Linear HHeH³⁺ along a magnetic field of 2.4e10 T

Nuclei of charges 1, 2 and 1 are fixed on the z axis at −0.2, 0 and 0.2, at distances r₁, r₂ and r₃ from the electron. In atomic units the nonrelativistic electron has H = ½(p + A)² − 50000 − 1/r₁ − 2/r₂ − 1/r₃, with A = 50000(−y, x, 0), so B = 100000, and the lowest Landau level is at 0. In the 3D continuum, enclose E, the lowest level with L_z = −3.

Bounds, including those on constants and percentages, are rounded outwards (lower ones down, upper ones up), as are the least and greatest depths. Gaps and percentages come from the printed numbers.

A share 0.0022 of p²/2 holds the united charge's level n = 4 at −0.5/0.0022, and lowers the Landau level by 200000(1 − √0.9978) ≈ 220, so E ≥ −448.

The Landau level n costs 100000n. Let Vₙ(z) be the attraction's element between levels 0 and n. A unit charge at the origin has V₀ = √50000·[(15 − 18ζ² + 12ζ⁴ − 8ζ⁶)g + 30ζ − 16ζ³ + 8ζ⁵]/48, with ζ = √50000·|z| and g = √π exp(ζ²) erfc ζ. That peaks at (5/16)√(50000π) ≤ 123.9, where (Vₙ/V₀)² = 1/16, 9/640 and 5/1024 for n = 1, 2, 3, and falls as 1/|z| − 0.00004/|z|³. On n ≥ 1, a computed matrix norm gives 1/r ≤ 0.43n√B, so the attraction uses at most 4·0.43/√100000 ≤ 0.0055 of those levels' cost. Completing the square on them puts E between the lowest levels of the 1D wells V₀ (of all the nuclei) and
  W = V₀ + Y/0.9945,  Y = Σ Vₙχₙ over all n ≥ 1.
Freezing z gives χₙ = Vₙ/(100000n), and Schur's test allows the smoothed χₙ = (100000n + ½p_z²)⁻¹Vₙ. The table's Y is summed from unrounded Vₙ.
z | axial attraction | V₀ | V₁ | V₂ | frozen Y | smoothed Y
0 | ∞ | 258 | 61.9 | 29 | 0.044 | 0.038
0.1 | 33.3 | 33.2 | 0.0599 | 2.8e-4 | 3.6e-8 | 3.6e-8
0.2 | ∞ | 136 | 31.0 | 15 | 0.011 | 0.0095
0.20225 | 457 | 131 | 27.0 | 12 | 0.0082 | 0.0074
0.2045 | 234 | 118 | 19.7 | 7.1 | 0.0042 | 0.0042
0.209 | 123 | 92.5 | 9.13 | 2.1 | 8.6e-4 | 9.7e-4
0.218 | 67.1 | 61.5 | 2.34 | 0.24 | 5.5e-5 | 6.2e-5
0.245 | 32.6 | 32.2 | 0.207 | 0.0045 | 4.3e-7 | 4.4e-7
0.38 | 12.5 | 12.5 | 0.00424 | 5.2e-6 | 1.8e-10 | 1.8e-10

The nodes of u″ = −q²u, q² = 2(depth + ε), count the levels below ε. Take ε = −79.4 with the frozen W's greatest depth in each step, and ε = −47.7 with V₀'s least. Start from u′(0) = 0, by symmetry, and carry q and u′/u unrounded.
z | greatest | q | final u′/u | least | q | final u′/u
0 to 0.005 | 258 | 18.9 | −1.79 | 215 | 18.3 | −1.68
0.005 to 0.01 | 216 | 16.5 | −3.19 | 161 | 15.1 | −2.84
0.01 to 0.016 | 162 | 12.9 | −4.26 | 119 | 11.9 | −3.76
0.016 to 0.025 | 120 | 9.01 | −5.20 | 85.4 | 8.68 | −4.59
0.025 to 0.04 | 85.7 | 3.55 | −5.84 | 59.1 | 4.77 | −5.30
0.04 to 0.06 | 59.4 | 6.32i | −5.71 | 43.9 | 2.76i | −5.76
0.06 to 0.1 | 44.1 | 8.40i | −3.83 | 33.2 | 5.39i | −5.97
0.1 to 0.18 | 59.5 | 6.31i | −1.24 | 32.1 | 5.59i | −6.58
0.18 to 0.2 | 137 | 10.7 | −3.67 | 59.3 | 4.82 | −8.12
0.2 to 0.22 | 137 | 10.7 | −6.50 | 57.1 | 4.34 | −10.2
Beyond 0.22 the depths 57.3 and 0 add a node if u′/u < −6.65 and −9.77. With 0 and 1 nodes in z > 0, −79.4 ≤ E ≤ −47.7.

With fine steps, and χ₁ to χ_N smoothed and used in the trial f(z)(|0⟩ + Σχₙ|n⟩):
N | lower | upper | gap/binding | seconds
0 | −60.3097 | −60.3036 | 0.010% | 0.9
1 | −60.3096 | −60.3054 | 0.0070% | 0.9
3 | −60.3096 | −60.3056 | 0.0066% | 0.9
10 | −60.3096 | −60.3056 | 0.0066% | 0.9
Relative gaps use the electron's binding energy at the best upper bound, 60.3056, or about 1640 eV. The adiabatic approximation, which keeps V₀ alone, has its level between −60.3076 and −60.3036. So the fine steps account for a gap of at most 0.0067%, and that approximation misses at most 0.0100% of the binding. The binding energy is overstated 7.4 times by the shared kinetic energy.

The adiabatic state has ⟨V₀⟩ ≈ 75.3 and √⟨z²⟩ ≈ 0.110 (uncertified), and rms distance from the axis √(8/100000) ≈ 0.00894.

At spacing R the nuclei repel with (9/2)/R:
R | E from | to | total from | to
0.05 | −98.858 | −98.851 | −8.858 | −8.851
0.1 | −79.227 | −79.221 | −34.227 | −34.221
0.15 | −67.497 | −67.492 | −37.497 | −37.492
0.2 | −60.310 | −60.305 | −37.810 | −37.805
0.3 | −53.035 | −53.030 | −38.035 | −38.030
0.4 | −50.122 | −50.117 | −38.872 | −38.867
0.8 | −47.106 | −47.101 | −41.481 | −41.476
These points don't bracket a minimum. A lone He⁺ with L_z = −3 has its lowest level between −44.572 and −44.567, below every total here.